The order of the low levels of two electrons on charges 1, 1/2 and 1/2 (line, R = 4 bohr)

Two electrons move in the continuum around fixed point charges: X(1), X(2) and X(3) lie on a line in that order, with spacing R, where R = 4. In atomic units Ĥ = h₁ + h₂ + 1/r₁₂, with h = −∇²/2 − 1/r_X(1) − (1/2)/r_X(2) − (1/2)/r_X(3). Energies omit the Coulomb energy among the centres, (1/4)/4 + (1/2)/4 + (1/2)/8 = 0.25. The point group is C∞v, of whose rotations about the z axis only multiples of 45° are used to sort the states. Levels are numbered 1¹Σ⁺, 2¹Σ⁺, … in each sector. How much of their order can be proved?

Bounds are rounded outwards (lower ones down, upper ones up). Gaps come from the printed numbers.

The states of h below −0.101 are counted by the eigenvalues above 1 of its Birman–Schwinger kernel. Expanding that in 1518 Sturmians, with a bound on the rest, shows that eigenvalue number 28 is at most 0.99, so there are only 27: 9×σ + 5×π + 3×δ + φ. Gaussian orbitals |i⟩ approximate those, and 4×σ + 2×π more allow for correlation. Bounds on their residuals prove h ≥ Σ eᵢ|i⟩⟨i| − 0.101(1 − P), where P projects on all 35. These are the main ones used below, with their radius about the centre of charge, their mean inverse distance from each kind of centre (which shows where they sit) and their e:

orbital | √⟨r²⟩ | ⟨1/r_X(1)⟩ | ⟨1/r_X(2)⟩ | ⟨1/r_X(3)⟩ | e
1σ | 3.29 | 0.98 | 0.27 | 0.13 | −0.6933
2σ | 3.26 | 0.27 | 0.56 | 0.30 | −0.4609
3σ | 5.21 | 0.20 | 0.30 | 0.49 | −0.3256
1π | 4.68 | 0.27 | 0.25 | 0.15 | −0.2954

Without repulsion a configuration has its bare energy, the sum of its e. A state with an electron outside P is only known to lie above −0.6933 − 0.101 = −0.7943, a ceiling on every bound from these orbitals. Bazley's projection restores part of the repulsion: by Cauchy–Schwarz, 1/r₁₂ is at least the operator that is (Q r₁₂ Q)⁻¹ on a set Q of configurations and 0 elsewhere, so that replacement lowers every level. Here Q holds all 1225 products, and the true Ĥ in the same space gives upper bounds (20 s). Each gap is relative to the level's distance below the one-electron ion at −0.693.

level | leading configuration (uncertified) | its bare energy | lower | upper | gap
1¹Σ⁺ | 1σ 2σ 62% | −0.6933 − 0.4609 = −1.1542 | −0.982 | −0.976 | 2.1%
1³Σ⁺ | 1σ 2σ 81% | −0.6933 − 0.4609 = −1.1542 | −0.963 | −0.960 | 1.1%
2¹Σ⁺ | 1σ 3σ 47% | −0.6933 − 0.3256 = −1.0189 | −0.908 | −0.896 | 5.9%
2³Σ⁺ | 1σ 3σ 71% | −0.6933 − 0.3256 = −1.0189 | −0.848 | −0.843 | 3.3%
3¹Σ⁺ | 1σ 3σ 19% | −0.6933 − 0.3256 = −1.0189 | −0.808 | −0.797 | 11%
1³Π | 1σ 1π 52% | −0.6933 − 0.2954 = −0.9887 | −0.802 | −0.799 | 2.8%
1¹Π | 1σ 1π 43% | −0.6933 − 0.2954 = −0.9887 | −0.799 | −0.797 | 1.9%

The same calculation puts every other level at −0.795 or above, so exactly 3·1 + 1·2 + 2·3 + 1·6 = 17 states lie lower, counting each level's spin and spatial degeneracy. The proved order is 1¹Σ⁺ < 1³Σ⁺ < 2¹Σ⁺ < 2³Σ⁺ < {3¹Σ⁺, 1³Π, 1¹Π}, with overlapping enclosures in braces.

Separate Temple–Lehmann bounds with correlated Gaussians narrow 1¹Σ⁺ to [−0.9770289, −0.9770025], 1³Σ⁺ to [−0.9609631, −0.9609512] and 2¹Σ⁺ to [−0.898309, −0.898222].

Where one configuration makes up at least half of both a triplet and a singlet of the same symmetry, the best of these enclosures test Hund's rule. The means are those of the pure configuration in each spin:

configuration | levels | ⟨r₁₂⟩ | ⟨1/r₁₂⟩ | singlet − triplet | lower level
1σ 2σ | 1³Σ⁺, 1¹Σ⁺ | 5.17, 4.79 | 0.223, 0.286 | [−0.0160777, −0.0160394] | singlet